Temple and Schur bounds for Mn₄ as a butterfly

Sites 1, 2 are Mn⁴⁺ (s = 3/2); sites 3, 4 are Mn³⁺ (s = 2). H = Σ J Sᵢ·Sⱼ over 5 bonds (model values, cm⁻¹):
J = 40 on 2–4
J = 30 on 1–3, 1–4, 2–3
J = 10 on 1–2
Bound E(S), the lowest energy of total spin S, and find the ground state's spin.

Bounds are rounded outwards (lower ones down, upper ones up), and the squared elements w and the terms of Schur's sum are rounded up. Errors and differences come from the printed numbers.

With S(…) summing spins, H is H₀ = 10 S₁·S₂ + 30 S(1,2)·S(3,4) plus V = 10 S₂·S₄. If S(1,2) and S(3,4) have spins a and b, H₀ has Kambe's levels ε = −10 a(a+1) − 15 b(b+1) + 15 S(S+1) − 37.5. Also 10 S₂·S₄ ≥ −10×(3/2)×(2 + 1) = −45.

By Weyl, a sector's nth level is at least its nth ε − 45; ρ is this bound for n = 2. Its first Kambe state has ⟨H⟩ = η ≥ E, where each bond of V adds J × projection factors × the dot product of the groups it joins. V's squared elements w to other states follow from 6j symbols, and only nonzero ones are listed. Temple gives E ≥ η − Σw/(ρ − η) if η < ρ. The Schur complement gives E ≥ L if L < ρ and Σ w/(ε − 45 − L) ≤ η − L.

S = 1, 10 multiplets: (a, b) = (3, 4) at ε = −427.5, (3, 3) at −307.5, (2, 3) at −247.5, (3, 2) at −217.5, …
  η = −427.5 + 10×(1/2)×(1/2)×(−15) = −465, and ρ = −352.5.
  To (3, 3) at −307.5: w = 10²×27/112 < 24.11
  To (2, 3) at −247.5: w = 10²×27/28 < 96.43
  Temple: E ≥ −465 − 120.54/112.5 ≥ −466.072.
  Schur: L = −465.77 works, as 24.11/113.27 + 96.43/173.27 ≤ 0.2129 + 0.5566 = 0.7695 ≤ 0.77.

S = 2, 13 multiplets: (a, b) = (3, 4) at ε = −367.5, (2, 4) at −307.5, (3, 3) at −247.5, (2, 3) at −187.5, …
  η = −367.5 + 10×(1/2)×(1/2)×(−13) = −400, and ρ = −352.5.
  To (2, 4) at −307.5: w = 10²×5/8 = 62.5
  To (3, 3) at −247.5: w = 10²×75/112 < 66.965
  To (2, 3) at −187.5: w = 10²×45/56 < 80.358
  Temple: E ≥ −400 − 209.823/47.5 ≥ −404.418.
  Schur: L = −402.337 works, as 62.5/49.837 + 66.965/109.837 + 80.358/169.837 ≤ 1.25409 + 0.60968 + 0.47315 = 2.33692 ≤ 2.337.

Diagonalization certifies −465.65728 ≤ E(1) ≤ −465.65727. Errors from that upper end, relative to η − E ≈ −465 + 465.65727 = 0.65727, with Schur and Ritz keeping the lowest Kambe states exactly:
  Weyl: ≥ −472.5 (1041%)
  Temple: ≥ −466.072 (63%)
  1 state: ≥ −465.77 (17%), ≤ −465 (100%)
  2 states: ≥ −465.722 (9.8%), ≤ −465.185 (72%)
  3 states: ≥ −465.65789 (0.094%), ≤ −465.6531 (0.63%)
  5 states: ≥ −465.65751 (0.037%), ≤ −465.6553 (0.30%)
  9 states: ≥ −465.65728 (<0.01%), ≤ −465.65727 (<0.01%)
Second-order perturbation theory, −465 − 24.11/120 − 96.43/180 ≈ −465.737, is too low by 12% of η − E.

For other spins Weyl gives E(0) ≥ −382.5 from (3, 3), E(3) ≥ −322.5 from (3, 4), E(4) ≥ −202.5 from (3, 4), and no less for the rest. So S = 1 is lowest, by between −402.337 + 465.65727 = 63.32027 and −400 + 465.65728 = 65.65728 cm⁻¹.